Two-mode Rabi model with a Stark term: lowest level of a sector

A doublet (σz = ±1, σ₊ = σ₋† = |↑⟩⟨↓|) couples to untruncated oscillators a and b. In units of a's quantum,
H = a†a + b†b + 0.1σz + 0.1σz a†a + 0.4(ab + a†b†)(σ₊ + σ₋).
Enclose the lowest energy E among the states that H connects to |0,1,↓⟩ (no quanta in a, one in b).

Bounds are rounded outwards (lower ones down, upper ones up). Gaps, misses and percentage errors come from the printed numbers.

abσ₊ annihilates |0,1,↓⟩, and a†b†σ₊ and a†b†σ₋ alternately generate |0,1,↓⟩, |1,2,↑⟩, |2,3,↓⟩, |3,4,↑⟩, |4,5,↓⟩, …. In this chain d(n) = ⟨n|H|n⟩ and β(n) = ⟨n−1|H|n⟩², counting sites from 0.
|2j,2j+1,↓⟩: d(2j) = 2j + (2j+1) − 0.1 − 0.1(2j) = 3.8j + 0.9, β(2j) = 0.16(2j+1)(2j).
|2j+1,2j+2,↑⟩: d(2j+1) = (2j+1) + (2j+2) + 0.1 + 0.1(2j+1) = 4.2j + 3.2, β(2j+1) = 0.16(2j+2)(2j+1).
Thus d = 0.9, 3.2, 4.7, 7.4, 8.5, 11.6, 12.3, 15.8, … and β = 0, 0.32, 0.96, 1.92, 3.2, 4.8, 6.72, 8.96, ….

For any weight q > 0, a link can lower the energy by at most qψ(n)² + (β/q)ψ(n−1)², by a completed square. So H ≥ diag R, with R(n) = d(n) − q(n) − β(n+1)/q(n+1) and q(0) = 0. The weights q(2j) = 2j+1 and q(2j+1) = 2j+2 give, for n ≥ 1,
R(2j) = 3.8j + 0.9 − (2j+1) − 0.16(2j+1) = 1.48j − 0.26,
R(2j+1) = 4.2j + 3.2 − (2j+2) − 0.16(2j+2) = 1.88j + 0.88.
So R = 0.74, 0.88, 1.22, 2.76, 2.7, … and E ≥ R(0) = 0.74.

Now keep sites 0 to 3 exact. Beyond site 3, R(n) ≥ R(4) = 2.7 ≥ x = 0.7532, so there the pivots of H − x, eliminated inwards by p(n) = d(n) − x − β(n+1)/p(n+1), are at least q(n). From q(4) = 5, rounding down:
p(3): 6.6468 − 3.2/5 → 6.0068
p(2): 3.9468 − 1.92/6.0068 → 3.6271
p(1): 2.4468 − 0.96/3.6271 → 2.1821
p(0): 0.1468 − 0.32/2.1821 → 0.0001
All are positive, so E ≥ 0.7532. The state ψ = (200, −52, 14, −3) has Σψ² = 42909 and Σdψ² = 36000 + 8652.8 + 921.2 + 66.6 = 45640.6, and the links subtract 2(10400√0.32 + 728√0.96 + 42√1.92) ≥ 13309.2, so ⟨H⟩ ≤ (45640.6 − 13309.2)/42909 ≤ 0.7535.

The coupling lowers the level by S = d(0) − E ≈ 0.147. Each row is a separate certificate, whose pivots keep more digits than the worked ones.
last site kept | lower (pivots) | upper (chain cut there) | gap/S | time
1 | 0.749 | 0.769 | 0.14 | 4 ms
2 | 0.7525 | 0.7547 | 0.015 | 3 ms
3 | 0.75334 | 0.75349 | 0.0010 | 2 ms
4 | 0.753386 | 0.753397 | 7.5e-5 | 3 ms
5 | 0.75339070 | 0.75339129 | 4.0e-6 | 3 ms
6 | 0.753390907 | 0.753390948 | 2.8e-7 | 3 ms

The bound 0.74 misses by 9.1% of S, of which 85% is ⟨R⟩ − R(0) and 15% the dropped squares. Uncertified, ⟨a†a⟩ ≈ 0.0725, ⟨b†b⟩ ≈ 1.07 and ⟨σz⟩ ≈ −0.874.

Second-order perturbation theory about site 0 gives 0.9 − 0.32/2.3 ≈ 0.760870, which is too high by 5.1% of S. Fourth order adds (0.32/2.3²)(0.32/2.3 − 0.96/3.8) ≈ −0.006866, and the sum, 0.754004, is too high by 0.42% of S. Without the odd links (rotating-wave approximation) the lowest level is the unpaired |0,1,↓⟩, at 0.9, which is too high by 100% of S.

With the couplings scaled by λ, new round weights, and the miss and S taken from each row's upper bound:
λ | bound from the least R | E | its miss/S
0.25 | 0.89000 | [0.89127, 0.89128] | 15%
0.5 | 0.86000 | [0.86477, 0.86478] | 14%
1.5 | 0.5000 | [0.5440, 0.5441] | 12%
2 | −0.100 | [0.172, 0.173] | 38%